Moment hierarchy for the spin-1/2 Heisenberg model on a bond-depleted body-centred cubic lattice, J = (0.4, −0.3, 1, 0.5)

Spins 1/2 sit on an infinite body-centred cubic lattice with 1/8 of its bonds removed. Its 3D cell has four sites (A1 to A4), and A2(0,1,0) is A2 shifted by (0,1,0) cells. Each cell's 14 bonds form four symmetry classes:
class 1, J₁ = 0.4: A1–A2, A1–A2(0,1,0), A3–A4, A3–A4(0,1,0) (making chains)
class 2, J₂ = −0.3: A1–A2(−1,0,0), A1–A2(−1,1,0), A3–A4(−1,0,0), A3–A4(−1,1,0) (making chains)
class 3, J₃ = 1: A1–A3, A1–A3(−1,0,0), A2–A4, A2–A4(−1,0,0) (making chains)
class 4, J₄ = 0.5: A1–A4(−1,0,−1), A2–A3(1,−1,−1) (making dimers)
H = Σ J Sᵢ·Sⱼ counts each bond once, with ħ = 1. Bound the ground-state energy per site, e.

Bounds and proved ranges are rounded outwards (lower ends down, upper ends up). Gaps and percentages come from the printed numbers.

Let c₁, c₂, c₃, c₄ be the means of ⟨S·S⟩ over each class. Then e = 0.4 c₁ − 0.3 c₂ + c₃ + 0.25 c₄. Adding angular momenta shows −c₂ ≥ −1/4 on a bond, 2c₃ + c₄ ≥ −5/4 on a three-arm star (A1, A3, A3(−1,0,0), A4(−1,0,−1)), c₁ + 2c₃ ≥ −5/4 on a three-arm star (A1, A2, A3, A3(−1,0,0)) and 2c₁ + 2c₃ ≥ −3/2 on a four-arm star (A1, A2, A3, A2(0,1,0), A3(−1,0,0)). Multiplying by 0.3, 0.25, 0.1 and 0.15 and summing gives e ≥ −0.7375.

Any state bounds e from above. These repeat a unit along the given cell vectors, perhaps with commuting or disjoint gates on top, so that interval arithmetic can evaluate them on the infinite lattice.
optimized unit | repeated by | e ≤
eight unentangled spins | (1,0,0) (1,−1,−2) (0,1,0) | −0.3375 + 10⁻⁶
eight spins with 28 commuting gates exp(−iθSᶻSᶻ), one a bond, in local axes | (1,0,0) (1,−1,−2) (0,1,0) | −0.4787
two 12-site clusters | (2,−1,0) (1,1,0) (1,−1,−2) | −0.4573
one 16-site cluster joined by four 4-site gates | (1,1,0) (1,−1,0) (1,−1,−2) | −0.4823

The matrix ⟨P†Q⟩ over any list of operators is positive semidefinite in every state. A ground state averaged over symmetries keeps its energy, so entries can be equated under translations and 8 point operations, and many vanish or coincide by spin symmetries and time reversal. Optimizing over the remaining entries, or moments, is a semidefinite program, whose dual certificate is verified in interval arithmetic. The list is centred on A1, with 1 included, and reach is the sum of an operator's sites' distances from the centre, in bonds. For example, with A1, A2, A2(−1,0,0) as sites 0 to 2, the matrix's real part, summed over components, includes
P \ Q | S₀ | S₁ | S₂ | iS₀×S₁ | iS₀×S₂
S₀ | 3/4 | c₁ | c₂ | −c₁ | −c₂
S₁ | c₁ | 3/4 | ⟨S₁·S₂⟩ | c₁ | 0
S₂ | c₂ | ⟨S₁·S₂⟩ | 3/4 | 0 | c₂
iS₀×S₁ | −c₁ | c₁ | 0 | 3/8 − (1/2)c₁ | (1/2)⟨S₁·S₂⟩
iS₀×S₂ | −c₂ | 0 | c₂ | (1/2)⟨S₁·S₂⟩ | 3/8 − (1/2)c₂

rung | operators added (how many) | moments | e ≥ | relative gap to −0.4823 | uncertified c₁, c₂, c₃, c₄ | seconds
1 | Sᵢ to reach 1 (8) | 14 | −1.1094 | 130% | −0.54, 0.28, −0.62, −0.75 | <0.1
2 | Sᵢ to reach 2 (32) | 72 | −1.0415 | 116% | −0.40, 0.59, −0.55, −0.59 | <0.1
3 | Sᵢ·Sⱼ on bonds to reach 1 (7) | 72 | −0.7036 | 46% | −0.33, −0.17, −0.52, −0.42 | <0.1
4 | Sᵢ×Sⱼ on bonds to reach 1 (7) | 72 | −0.5669 | 18% | −0.15, 0.05, −0.43, −0.25 | <0.1
5 | rank-2 SᵢSⱼ on bonds to reach 1 (7) | 72 | −0.5669 | 18% | −0.15, 0.05, −0.43, −0.25 | <0.1
6 | products of spins two steps apart to reach 2 (135) | 814 | −0.5568 | 15% | −0.15, 0.05, −0.43, −0.23 | 0.4
7 | three-spin products to reach 2 (84) | 814 | −0.5540 | 15% | −0.15, 0.03, −0.43, −0.24 | 0.8
8 | Sᵢ·Sⱼ on bonds to reach 3 (49); Sᵢ×Sⱼ on bonds to reach 3 (49); rank-2 SᵢSⱼ on bonds to reach 3 (49); three-spin products to reach 3 (252) | 2872 | −0.5306 | 10% | −0.16, −0.002, −0.41, −0.24 | 19
Rank 2 is the symmetric traceless part of the tensor product, and pairs two steps apart get all three products. Three-spin products live on connected triples, as Sᵢ(Sⱼ·Sₖ) and Sᵢ·(Sⱼ×Sₖ). The levels of a two-arm star require 2c₃ ≥ −1, but rungs 1, 2 and 3 have −1.24, −1.10 and −1.04. Rung 4 has −0.86.

Starting from rung 7's −0.5540, each group of operators is either dropped or extended by one shell, and the extensions' gains were used to choose rung 8:
operators | e ≥ if dropped | next reach (how many) | moments | e ≥ if extended
Sᵢ | −0.5554 | 3 (86) | 2701 | −0.5410
Sᵢ·Sⱼ on bonds | −0.5540 | 3 (49) | 1564 | −0.5517
Sᵢ×Sⱼ on bonds | −0.5543 | 3 (49) | 2246 | −0.5387
rank-2 SᵢSⱼ on bonds | −0.5540 | 3 (49) | 2872 | −0.5540
products of spins two steps apart | −0.5647 | not run | – | –
three-spin products | −0.5568 | 3 (252) | 2872 | −0.5345
Dropping products of spins two steps apart costs most, 0.0107 or 15% of that rung's gap. Of the extensions that were run, that of three-spin products gains most, 0.0195 or 27% of that rung's gap. Adding Sᵢ·Sⱼ on bonds gained 0.3379 at first, but none of that is lost by dropping them now.

Rung 8 raises the −0.7375 worked out above to −0.5306, with a separate certificate that isn't printed. So −0.5306 ≤ e ≤ −0.4823, which is 0.1448 to 0.1931 below the unentangled state's −0.3375. Diagonalizing 20 sites with periods (2,1,0) (2,−1,−1) (1,0,1) gives an uncertified −0.4715, which the upper bound rules out for the infinite lattice. Minimizing and maximizing a mean under rung 7 and e ≤ −0.4823 bounds it too.
symmetry-averaged mean | rung 8, uncertified | best trial state | proved range
c₁ | −0.159 | −0.183 | −0.391 to 0.171
c₂ | −0.002 | −0.125 | −0.256 to 0.228
c₃ | −0.409 | −0.406 | not run
c₄ | −0.235 | −0.163 | −0.532 to 0.118
S·S on A1–A1(1,0,0) (2 steps) | 0.171 | not run | ≥ −0.167
S·S on A1–A3(0,0,−1) (2 steps) | 0.009 | not run | −0.351 to 0.242
S·S on A1–A4(0,0,−1) (3 steps) | −0.112 | not run | ≥ −0.538
S·S on A1–A1(0,0,1) (3 steps) | −0.042 | not run | not run
S·S on A1–A2(1,0,−1) (4 steps) | 0.110 | not run | not run

At other values of the spin S, rung 7 and a state with commuting gates, its repeating unit and angles chosen afresh for each row, give these bounds, beside the rung's uncertified means, all divided by S²:
S | e/S² ≥ | e/S² ≤ | relative gap | c₁ | c₂ | c₃ | c₄ | S·S on A1–A1(1,0,0)
1 | −1.7768 | −1.6176 | 9.8% | −0.66 | 0.16 | −1.23 | −0.93 | 0.55
3/2 | −1.6350 | −1.5255 | 7.2% | −0.66 | 0.23 | −1.08 | −0.91 | 0.47
2 | −1.5666 | −1.4806 | 5.8% | −0.64 | 0.32 | −0.99 | −0.89 | 0.41
5/2 | −1.5268 | −1.4539 | 5.0% | −0.62 | 0.40 | −0.94 | −0.87 | 0.35
3 | −1.5010 | −1.4363 | 4.5% | −0.60 | 0.48 | −0.90 | −0.85 | 0.30